# A lower bound on the energy of every unrestricted Hartree–Fock determinant with a given spin projection: one Li–Be σ bond and two empty orbitals of the molecule [Li][BeH]

The molecule BeHLi (SMILES [Li][BeH]). It lies along z. Bond lengths in Å: Li–Be 2.21. We keep 2 electrons in 4 localized RHF/def2-SVP orbitals, and freeze the other 6. Filled in the mean field: 1 = σ(Li–Be). Empty: 2 = px(Li), 3 = py(Li), 4 = σ*(Li–Be).

H = Σ h_pq E_pq + ½ Σ (pq|rs) (E_pq E_rs − δ_qr E_ps), where E_pq = a†_p↑ a_q↑ + a†_p↓ a_q↓. It is defined by these rounded integrals, in units of 10 millihartree, with h_pq = h_qp and (pq|rs) = (qp|rs) = (rs|pq). Any others are zero.
h11 = −62, h22 = −32, h33 = −32, h44 = −23, h14 = 7
(11|11) = 35, (11|22) = 24, (11|33) = 24, (11|44) = 31, (22|22) = 26, (22|33) = 23, (22|44) = 21, (33|33) = 26, (33|44) = 21, (44|44) = 29
(12|12) = 3, (13|13) = 3, (14|14) = 6, (23|23) = 2, (24|24) = 2, (34|34) = 2
(11|14) = −7, (22|14) = 1, (33|14) = 1, (44|14) = −7
(12|24) = 2, (13|34) = 2

Proved bounds are rounded outwards, and the gaps between them come from the printed numbers. Means, estimates and other approximate numbers below are rounded one at a time, so a list of them can miss its exact total in the last digit, and one that shows as zero may just be small.

Let E be the lowest energy of any single determinant with one up and one down electron, whose orbitals are real combinations of these and may differ between the spins. A self-consistent field calculation finds only a stationary point. The aim is to prove how far below it the global minimum can be.

## The energy as a quadratic polynomial

A determinant is described by a density matrix γ for each spin, which is symmetric, has γ² = γ, and has the number of electrons as its trace. The mean-field determinant |2000⟩ has the energy −89. If δ↑ and δ↓ are the changes in γ from it, and δ is their sum, the energy changes by exactly
Σ_σ tr F_σ δ_σ + ½ Σ (pq|rs) δ_pq δ_rs − ½ Σ_σ Σ (pr|qs) δ_σpq δ_σrs.
Its Fock matrix F_σpq = h_pq + Σ (pq|rs)(γ↑ + γ↓)_rs − Σ (pr|qs) γ_σrs is
for both spins: F11 = −27, F22 = 13, F33 = 13, F44 = 33
The exchange term makes this polynomial non-convex. But we may add Σ_σ tr Λ_σ (γ_σ² − γ_σ) for any symmetric matrices Λ, as that is zero for every determinant. It adds tr Λ δ² to the quadratic part. If that makes it positive definite, completing the square gives a lower bound. We settle for the first such bound that comes within 2 millihartree of our upper bound, if one does.

## The natural multipliers

To cancel the linear terms among the filled orbitals and among the empty ones, take Λ = γ (μ − F) γ + (1 − γ)(F − μ)(1 − γ), where μ is free because the trace of δ_σ is zero. That leaves only the elements of F between filled and empty orbitals, which vanish at a stationary point. Choose μ to make the quadratic part as positive as possible:
for both spins, μ = −3: Λ11 = 24, Λ22 = 16, Λ33 = 16, Λ44 = 36

Two kinds of change are most likely to make the quadratic part negative, because they move the two spins oppositely and so cost no Coulomb energy. Let Δ = F_aa − F_ii, averaged over the spins that move. Rotating a filled orbital i towards an empty one a, with δ↑_ia = −δ↓_ia = x, gives 2x² (Δ − (ii|aa) − (ia|ia)). Moving occupation, with δ↑_aa = −δ↑_ii = −δ↓_aa = δ↓_ii = x, gives 2x² (Δ − ½ (ii|ii) − ½ (aa|aa) + (ia|ia)).

| i → a | Δ | bracket for rotating | bracket for moving occupation |
| --- | --- | --- | --- |
| 1 → 2 | 40 | 13 | 12.5 |
| 1 → 3 | 40 | 13 | 12.5 |
| 1 → 4 | 60 | 23 | 34 |

An exact Cholesky factorization shows that the quadratic part is positive definite on traceless δ↑ and δ↓. Its lowest eigenvalue, for tr δ↑² + tr δ↓² = 1, is about 2.7. There is no linear term, so E ≥ −89.00.

## What correlation adds

Let E′ be the lowest energy of any state of 2 electrons.

H is small enough to diagonalize numerically, so we use the ground state and its energy to choose a short trial state, allowing up to six configurations and 20 determinants in all. For an upper bound, mix these configurations, where |2000⟩ means a†_1↑ a†_1↓ acting on the vacuum, and so on:
φ1 = |2000⟩
φ2 = |0002⟩
φ3 = |0200⟩ + |0020⟩
The determinant |2000⟩ has the energy −2·62 + 35 = −89. By the Slater–Condon rules, the lower triangle of ⟨φi|H + 89|φj⟩ is
φ1: 0
φ2: 6, 72
φ3: 6, 4, 106
Take ψ′ = 50 φ1 − 4 φ2 − 3 φ3. Then ⟨ψ′|H + 89|ψ′⟩ = −1998 and ⟨ψ′|ψ′⟩ = 2534, so E′ ≤ −89 − 1998/2534 ≤ −89.78.

So no such determinant comes within 0.78 of the true energy.

## Result

So it is proved that E = −89 exactly: the mean-field determinant is the global minimum.

# The same method for one N–O σ bond and one lone pair of methyl nitrite with its C–O2–N–O4 dihedral at 0°

Methyl nitrite (CH₃NO₂, SMILES CON=O, with its heavy atoms numbered from the left), with its C–O2–N–O4 dihedral at 0°. Bond lengths in Å: O2–N 1.33. We keep 4 electrons in 3 localized RHF/6-31G orbitals, and freeze the other 28. Filled in the mean field: 1 = σ(O2–N), 2 = p(O2). Empty: 3 = σ*(O2–N).

H = Σ h_pq E_pq + ½ Σ (pq|rs) (E_pq E_rs − δ_qr E_ps), where E_pq = a†_p↑ a_q↑ + a†_p↓ a_q↓. It is defined by these rounded integrals, in units of 10 millihartree, with h_pq = h_qp and (pq|rs) = (qp|rs) = (rs|pq). Any others are zero.
h11 = −307, h22 = −249, h33 = −189, h13 = −31
(11|11) = 80, (11|22) = 61, (11|33) = 73, (22|22) = 72, (22|33) = 57, (33|33) = 72
(12|12) = 5, (13|13) = 20, (23|23) = 3
(11|13) = 4, (22|13) = 15
(12|23) = 2

Let E be the lowest energy of any single determinant with two up and two down electrons, whose orbitals are real combinations of these and may differ between the spins.

## The energy as a quadratic polynomial

The mean-field determinant |220⟩ has the energy −726.
Its Fock matrix F_σpq = h_pq + Σ (pq|rs)(γ↑ + γ↓)_rs − Σ (pr|qs) γ_σrs is
for both spins: F11 = −110, F22 = −60, F33 = 48, F13 = 1

## The natural multipliers

Choose μ to make the quadratic part as positive as possible:
for both spins, μ = 1: Λ11 = 111, Λ22 = 61, Λ33 = 47

| i → a | Δ | bracket for rotating | bracket for moving occupation |
| --- | --- | --- | --- |
| 1 → 3 | 158 | 65 | 102 |
| 2 → 3 | 108 | 48 | 39 |

An exact Cholesky factorization shows that the quadratic part is positive definite on traceless δ↑ and δ↓. Its lowest eigenvalue, for tr δ↑² + tr δ↓² = 1, is about 19. Completing the square on the linear terms that remain puts the polynomial's minimum at most 0.02 below −726, so E ≥ −726.02.

Going downhill numerically from 40 random starts gets only about 0.014 below the mean field, so we keep the mean-field determinant.

## What correlation adds

Let E′ be the lowest energy of any state of 4 electrons.

H is small enough to diagonalize numerically, so we use the ground state and its energy to choose a short trial state, allowing up to six configurations and 20 determinants in all. For an upper bound, mix these configurations, where |220⟩ means a†_1↑ a†_1↓ a†_2↑ a†_2↓ acting on the vacuum, and so on:
φ1 = |220⟩
φ2 = |022⟩
The determinant |220⟩ has the energy −2·307 − 2·249 + 80 + 72 + 4·61 − 2·5 = −726. By the Slater–Condon rules, the lower triangle of ⟨φi|H + 726|φj⟩ is
φ1: 0
φ2: 20, 216
Take ψ′ = 10 φ1 − φ2. Then ⟨ψ′|H + 726|ψ′⟩ = −184 and ⟨ψ′|ψ′⟩ = 101, so E′ ≤ −726 − 184/101 ≤ −727.82.

So no such determinant comes within 1.8 of the true energy.

## Result

So −726.02 ≤ E ≤ −726.00 is proved for this Hamiltonian. No such determinant is more than 0.02 below the mean-field one.

# The same method for one N–O σ bond and one lone pair of methyl nitrite with its C–O2–N–O4 dihedral at 90°

Methyl nitrite (CH₃NO₂, SMILES CON=O, with its heavy atoms numbered from the left), turned about its O2–N bond so that the dihedral C–O2–N–O4 is 90° (from 0°). Bond lengths in Å: O2–N 1.33. We keep 4 electrons in 3 localized RHF/6-31G orbitals, and freeze the other 28. Filled in the mean field: 1 = σ(O2–N), 2 = p(O2). Empty: 3 = σ*(O2–N).

H = Σ h_pq E_pq + ½ Σ (pq|rs) (E_pq E_rs − δ_qr E_ps), where E_pq = a†_p↑ a_q↑ + a†_p↓ a_q↓. It is defined by these rounded integrals, in units of 10 millihartree, with h_pq = h_qp and (pq|rs) = (qp|rs) = (rs|pq). Any others are zero.
h11 = −308, h22 = −255, h33 = −190, h13 = −35, h23 = −1
(11|11) = 81, (11|22) = 62, (11|33) = 73, (22|22) = 78, (22|33) = 58, (33|33) = 73
(12|12) = 4, (13|13) = 21, (23|23) = 3
(11|13) = 3, (22|13) = 17, (22|23) = 1
(12|23) = 3

Let E be the lowest energy of any single determinant with two up and two down electrons, whose orbitals are real combinations of these and may differ between the spins.

## The energy as a quadratic polynomial

The mean-field determinant |220⟩ has the energy −727.
Its Fock matrix F_σpq = h_pq + Σ (pq|rs)(γ↑ + γ↓)_rs − Σ (pr|qs) γ_σrs is
for both spins: F11 = −107, F22 = −57, F33 = 48, F13 = −1

## The natural multipliers

Choose μ to make the quadratic part as positive as possible:
for both spins, μ = 5: Λ11 = 112, Λ22 = 62, Λ33 = 43

| i → a | Δ | bracket for rotating | bracket for moving occupation |
| --- | --- | --- | --- |
| 1 → 3 | 155 | 61 | 99 |
| 2 → 3 | 105 | 44 | 32.5 |

An exact Cholesky factorization shows that the quadratic part is positive definite on traceless δ↑ and δ↓. Its lowest eigenvalue, for tr δ↑² + tr δ↓² = 1, is about 16. Completing the square on the linear terms that remain puts the polynomial's minimum at most 0.02 below −727, so E ≥ −727.02.

Going downhill numerically from 40 random starts gets only about 0.014 below the mean field, so we keep the mean-field determinant.

## What correlation adds

Let E′ be the lowest energy of any state of 4 electrons.

H is small enough to diagonalize numerically, so we use the ground state and its energy to choose a short trial state, allowing up to six configurations and 20 determinants in all. For an upper bound, mix these configurations, where |220⟩ means a†_1↑ a†_1↓ a†_2↑ a†_2↓ acting on the vacuum, and so on:
φ1 = |220⟩
φ2 = |022⟩
The determinant |220⟩ has the energy −2·308 − 2·255 + 81 + 78 + 4·62 − 2·4 = −727. By the Slater–Condon rules, the lower triangle of ⟨φi|H + 727|φj⟩ is
φ1: 0
φ2: 21, 214
Take ψ′ = 10 φ1 − φ2. Then ⟨ψ′|H + 727|ψ′⟩ = −206 and ⟨ψ′|ψ′⟩ = 101, so E′ ≤ −727 − 206/101 ≤ −729.03.

So no such determinant comes within 2.01 of the true energy.

## Result

So −727.02 ≤ E ≤ −727.00 is proved for this Hamiltonian. No such determinant is more than 0.02 below the mean-field one.

# The same method for one C–O σ bond and one unpaired electron of the radical [CH2]OC(=C)C with its C1–O–C3 angle at 115°

The radical C₄H₇O (SMILES [CH2]OC(=C)C, with its heavy atoms numbered from the left), with its C1–O–C3 angle set to 115°. Bond lengths in Å: C1–O 1.34. We keep 3 electrons in 3 localized ROHF/6-31G* orbitals of the doublet, and freeze the other 36. Filled in the mean field: 1 = σ(C1–O). Half filled: 2 = p(C1). Empty: 3 = σ*(C1–O).

H = Σ h_pq E_pq + ½ Σ (pq|rs) (E_pq E_rs − δ_qr E_ps), where E_pq = a†_p↑ a_q↑ + a†_p↓ a_q↓. It is defined by these rounded integrals, in millihartree, with h_pq = h_qp and (pq|rs) = (qp|rs) = (rs|pq). Any others are zero.
h11 = −2373, h22 = −1244, h33 = −1106, h13 = 46
(11|11) = 866, (11|22) = 464, (11|33) = 722, (22|22) = 524, (22|33) = 494, (33|33) = 682
(12|12) = 16, (13|13) = 175, (23|23) = 32
(11|13) = −103, (22|13) = 66, (33|13) = −33
(12|23) = 18

Let E be the lowest energy of any single determinant with two up and one down electron, whose orbitals are real combinations of these and may differ between the spins.

## The energy as a quadratic polynomial

The mean-field determinant |2↑0⟩ has the energy −4212.
Its Fock matrix F_σpq = h_pq + Σ (pq|rs)(γ↑ + γ↓)_rs − Σ (pr|qs) γ_σrs is
for spin up: F11 = −1059, F22 = −332, F33 = 625, F13 = −9
for spin down: F11 = −1043, F22 = 192, F33 = 657, F13 = 9

## The natural multipliers

Choose μ to make the quadratic part as positive as possible:
for spin up, μ = 181: Λ11 = 1240, Λ22 = 513, Λ33 = 444
for spin down, μ = −464: Λ11 = 579, Λ22 = 656, Λ33 = 1121

When only one spin can move, either kind gives x² (Δ − (ii|aa) + (ia|ia)).

| i → a | Δ | bracket for rotating | bracket for moving occupation |
| --- | --- | --- | --- |
| 1 → 2, down only | 1235 | 787 | 787 |
| 1 → 3 | 1692 | 795 | 1093 |
| 2 → 3, up only | 957 | 495 | 495 |

An exact Cholesky factorization shows that the quadratic part is positive definite on traceless δ↑ and δ↓. Its lowest eigenvalue, for tr δ↑² + tr δ↓² = 1, is about 211. Completing the square on the linear terms that remain puts the polynomial's minimum at most 0.3 below −4212, so E ≥ −4212.3.

Going downhill numerically from 40 random starts gets only about 0.20 below the mean field, so we keep the mean-field determinant.

## What correlation adds

Let E′ be the lowest energy of any state of 3 electrons.

H is small enough to diagonalize numerically, so we use the ground state and its energy to choose a short trial state, allowing up to six configurations and 20 determinants in all. For an upper bound, mix these configurations, where |2↑0⟩ means a†_1↑ a†_1↓ a†_2↑ acting on the vacuum, and so on:
φ1 = |2↑0⟩
φ2 = |0↑2⟩
The determinant |2↑0⟩ has the energy −2·2373 − 1244 + 866 + 2·464 − 16 = −4212. By the Slater–Condon rules, the lower triangle of ⟨φi|H + 4212|φj⟩ is
φ1: 0
φ2: 175, 2394
Take ψ′ = 50 φ1 − 4 φ2. Then ⟨ψ′|H + 4212|ψ′⟩ = −31696 and ⟨ψ′|ψ′⟩ = 2516, so E′ ≤ −4212 − 31696/2516 ≤ −4224.5.

So no such determinant comes within 12.2 of the true energy.

## Result

So −4212.3 ≤ E ≤ −4212.0 is proved for this Hamiltonian. No such determinant is more than 0.3 below the mean-field one.